Building the Kantorovich potential of three electrons on 13 sites of a body-centred cubic lattice

A finite lattice model has three electrons, at most one per site. With coordinates in units of 1/√3, the sites are A (2,0,0), B (4,0,0), C (0,2,0), D (2,2,0), E (4,2,0), F (1,1,1), G (3,1,1), H (1,3,1), J (3,3,1), K (2,0,2), L (2,2,2), M (4,2,2), P (2,4,2). The Coulomb pair energy 60/r is rounded to w = 60, 52, 37, 31, 30, 26, 24, 23, 21 at squared distances r² = 1, 4/3, 8/3, 11/3, 4, 16/3, 19/3, 20/3, 8. The mean occupations are ρ = A 0.2, B 0.2, C 0.3, D 0.2, E 0.1, F 0.2, G 0.25, H 0.35, J 0.2, K 0.25, L 0.1, M 0.3, P 0.35. A plan is a mixture of configurations (lists of occupied sites) with these means, and V is the least mean repulsion of any plan. No quantum state with these occupations has less.

The pair energies are
   B  C  D  E  F  G  H  J  K  L  M  P
A 52 37 52 37 60 60 31 31 52 37 30 23
B    23 37 52 31 60 24 31 37 30 37 21
C       52 26 60 31 60 31 30 37 23 30
D          52 60 60 60 60 37 52 37 37
E             31 60 31 60 30 37 52 30
F                52 52 37 60 60 31 31
G                   37 52 60 60 60 31
H                      52 31 60 31 60
J                         31 60 60 60
K                            52 37 26
L                               52 52
M                                  37

Given any potential u on the sites, call a configuration's repulsion minus its sum of u its net energy. If c is the lowest of the 286 net energies, averaging gives V ≥ c + Σ u_i ρ_i. Start from the potential of ρ less the one unit of charge nearest the site (its own first), rounded: u = A 68, B 57, C 60, D 89, E 67, F 83, G 90, H 79, J 83, K 64, L 91, M 65, P 60. The lowest is BFJ, with c = 99 − 57 − 83 − 83 = −124, so V ≥ −124 + 216.45 = 92.45.

If every lowest configuration has at most k electrons in a set S, but ρ(S) > k, raising u on S by δ gains δ(ρ(S) − k), until a fuller configuration ties. Each step scans many sets for an S with a large gain. It lists the configurations that are lowest, then one that ties with them soonest and its present net energy.
1. S = CDHKLP has ρ = 1.55 but gets none from BFJ. BCL has 2 there, at 90 − 57 − 60 − 91 = −118, so δ = 6/2 = 3. Now u = (68, 57, 63, 92, 67, 83, 90, 82, 83, 67, 94, 65, 63), c = −124, V ≥ 97.1.
2. S = CDFKM has ρ = 1.25 but gets 1 from BCL, BDL, BFJ, CEL, CGP, EHK. DKP has 2 there, at 100 − 92 − 67 − 63 = −122, so δ = 2. Now u = (68, 57, 65, 94, 67, 85, 90, 82, 83, 69, 94, 67, 63), c = −126, V ≥ 97.6.
3. S = CDFHM has ρ = 1.35 but gets 1 from BCL, BDL, BFJ, CEL, CGP, DKP, EHK. AHM has 2 there, at 92 − 68 − 82 − 67 = −125, so δ = 1. Now u = (68, 57, 66, 95, 67, 86, 90, 83, 83, 69, 94, 68, 63), c = −127, V ≥ 97.95.
4. S = CDFH has ρ = 1.05 but gets 1 from AHM, BCL, BDL, BFJ, CEL, CGP, DKP, EHK. FHM has 2 there, at 114 − 86 − 83 − 68 = −123, so δ = 4. Now u = (68, 57, 70, 99, 67, 90, 90, 87, 83, 69, 94, 68, 63), c = −131, V ≥ 98.15.
5. S = GJKLM has ρ = 1.1 but gets 1 from AHM, BCL, BDL, BFJ, CEL, CGP, DKP, EHK, FHM. CJK has 2 there, at 92 − 70 − 83 − 69 = −130, so δ = 1. Now u = (68, 57, 70, 99, 67, 90, 91, 87, 84, 70, 95, 69, 63), c = −132, V ≥ 98.25.
6. S = DEGJM has ρ = 1.05 but gets at most 1 from AHM, BCL, BDL, BFJ, CEL, CGP, CJK, DKP, EHK, FHM. CGJ has 2 there, at 114 − 70 − 91 − 84 = −131, so δ = 1. Now u = (68, 57, 70, 100, 68, 90, 92, 87, 85, 70, 95, 70, 63), c = −133, V ≥ 98.3.

No set is short now, yet the lowest configurations still can't be mixed into ρ. Maximizing over all potentials at once, a linear program, gives u = (59, 57, 65, 95, 68, 81, 88, 87, 90, 66, 96, 75, 68), c = −129 and V ≥ 98.55. Its lowest configurations do yield a plan, which attains that bound:
probability | configuration | repulsion | sum of u
0.2 | AHM | 31 + 30 + 31 = 92 | 221
0.2 | CGP | 31 + 30 + 31 = 92 | 221
0.15 | BFJ | 31 + 31 + 37 = 99 | 228
0.15 | DKP | 37 + 37 + 26 = 100 | 229
0.05 | BDL | 37 + 30 + 52 = 119 | 248
0.05 | CEL | 26 + 37 + 37 = 100 | 229
0.05 | CGJ | 31 + 31 + 52 = 114 | 243
0.05 | EHK | 31 + 30 + 31 = 92 | 221
0.05 | FHM | 52 + 31 + 31 = 114 | 243
0.05 | HKM | 31 + 31 + 37 = 99 | 228
Hence V = 0.2·92 + 0.2·92 + 0.15·99 + 0.15·100 + 0.05·119 + 0.05·100 + 0.05·114 + 0.05·92 + 0.05·114 + 0.05·99 = 98.55, which is 74.24 below the mean field, Σ_{i<j} w_ij ρ_i ρ_j ≈ 172.79. Relative to that 74.24, the gap was 8.2% initially, 2.0% after step 1, 0.81% after step 3, 0.40% after step 5 and 0.34% after step 6.

An error in the potential leaves the bound valid, at this price:
change | a lowest configuration | change in c | change in Σ u_i ρ_i | loss
u_H + 5 | AHM | −5 | 1.75 | 3.25
u_H − 5 | BDL | 0 | −1.75 | 1.75
u_M + 5 | AHM | −5 | 1.5 | 3.5
u_M − 5 | BDL | 0 | −1.5 | 1.5
u_A + 5 | AHM | −5 | 1 | 4
u_A − 5 | BDL | 0 | −1 | 1
u_F + 5 | BFJ | −5 | 1 | 4
u_F − 5 | AHM | 0 | −1 | 1